A particle in a heptomino

· A B C D
· E · · ·
F G · · ·

A to G are unit squares. Bound the lowest eigenvalue λ of the continuum −∇² in the lettered region, with ψ = 0 on its walls. How is the kinetic energy shared between the directions?

Bounds, including the ranges in percent, are rounded outwards (lower ones down, upper ones up). Gaps and those ranges come from the printed bounds.

Enlarging the region lowers λ, so the enclosing 5×3 box gives λ ≥ π²(1/25 + 1/9) ≥ 1.491. Rounding it into a disc of the same area 7 also lowers it (Faber–Krahn), so λ ≥ 2.4048²π/7 ≥ 2.595. Along a wall-to-wall chord of length ℓ, the kinetic energy is at least π²/ℓ² per unit probability. Summed over the axis-parallel chords through a point, 1/ℓ² is 1/16 + 1/9 = 25/144 in A; 1/9 + 1/4 = 13/36 in G; 1/16 + 1 = 17/16 in B, C and D; 1/9 + 1 = 10/9 in E; 1/4 + 1 = 5/4 in F. So λ ≥ 25π²/144 ≥ 1.713.

The inscribed 4×1 rectangle ABCD gives λ ≤ 17π²/16 ≤ 10.49. A better trial state mixes the normalized ground states of three rectangles, each extended by zero: u₁ on ABCD (4×1, level 10.49), u₂ on AEG (1×3, level 10.97) and u₃ on FG (2×1, level 12.34). Where they overlap, (∫uᵢuⱼ, ∫∇uᵢ·∇uⱼ) is (0.0859, 0.148) for u₁u₂; (0.214, 0.767) for u₂u₃. These are rounded to the safe side, and ψ = 9u₁ + 10u₂ + 5u₃ has ∫ψ² ≥ 242.862 and ∫|∇ψ|² ≤ 2358.53, so λ ≤ 9.712.

Hersch's method gives each shared edge its own number p, and adds p∫ψ² over that edge to the energy on one side and −p∫ψ² on the other, which changes nothing in total. Each square then separates into intervals with these Robin coefficients at their ends (∞ at walls), and λ is at least the lowest square's level. The table gives each interval's two coefficients and its ground state, with rounded constants and coordinates measured within the square, and adds up the exact levels, each rounded down.

square | x ends: ground state | y ends: ground state | level ≥
A | (∞, 1.2): sin(2.09x) | (0.8, ∞): sin(1.96(1−y)) | 4.37 + 3.83 = 8.20
B | (−1.2, 1.3): sinh(1.19(1−x) + 1.6) | (∞, ∞): sin(πy) | −1.42 + 9.86 = 8.44
C | (−1.3, 1.5): sinh(1.28(1−x) + 1.3) | (∞, ∞): sin(πy) | −1.66 + 9.86 = 8.20
D | (−1.5, ∞): sinh(1.29(1−x)) | (∞, ∞): sin(πy) | −1.66 + 9.86 = 8.20
E | (∞, ∞): sin(πx) | (−0.6, −0.8): cosh(1.26y − 0.52) | 9.86 − 1.60 = 8.26
F | (∞, −1.5): sinh(1.29x) | (∞, ∞): sin(πy) | −1.66 + 9.86 = 8.20
G | (1.5, ∞): sin(2.17(1−x)) | (∞, 0.6): sin(1.88y) | 4.72 + 3.53 = 8.25

Hence λ ≥ 8.20, set by A, C, D and F. Subdividing tightens this. Each row below uses the optimal p on its grid for the lower bound, and Rayleigh–Ritz with piecewise biquadratic functions for the upper one. Graded parts grow as 1:3:5:… from both ends.

parts per side | numbers p | functions | lower | upper | gap/upper | time
1 | 6 | 13 | 8.27 | 9.22 | 10% | 8 ms
2 equal | 40 | 81 | 8.48 | 9.07 | 6.5% | 10 ms
4 equal | 192 | 385 | 8.72 | 8.99 | 3.0% | 30 ms
8 equal | 832 | 1665 | 8.85 | 8.97 | 1.3% | 80 ms
8 graded | 832 | 1665 | 8.902 | 8.960 | 0.65% | 90 ms
16 graded | 3456 | 6913 | 8.940 | 8.958 | 0.20% | 0.4 s

The certificate's 8.20 closes 88% of the gap between Faber–Krahn's 2.595 and the upper bound 8.958.

Let T be the ground state's kinetic energy along the x axis. Multiplying that term by t is the same as dividing lengths along the axis by √t, and the new level is at most 8.958 + (t − 1)T.

t | lower | upper | hence
0.25 | 3.4039 | 3.4090 | T ≤ 7.41
0.64 | 6.607 | 6.625 | T ≤ 6.54
0.81 | 7.804 | 7.828 | T ≤ 6.08
1.21 | 9.785 | 9.810 | T ≥ 3.93
1.44 | 10.247 | 10.264 | T ≥ 2.92
4 | 12.184 | 12.190 | T ≥ 1.07

With 8.940 ≤ λ ≤ 8.958, T is 43% to 69% of λ along x (the best trial state has 57.9%).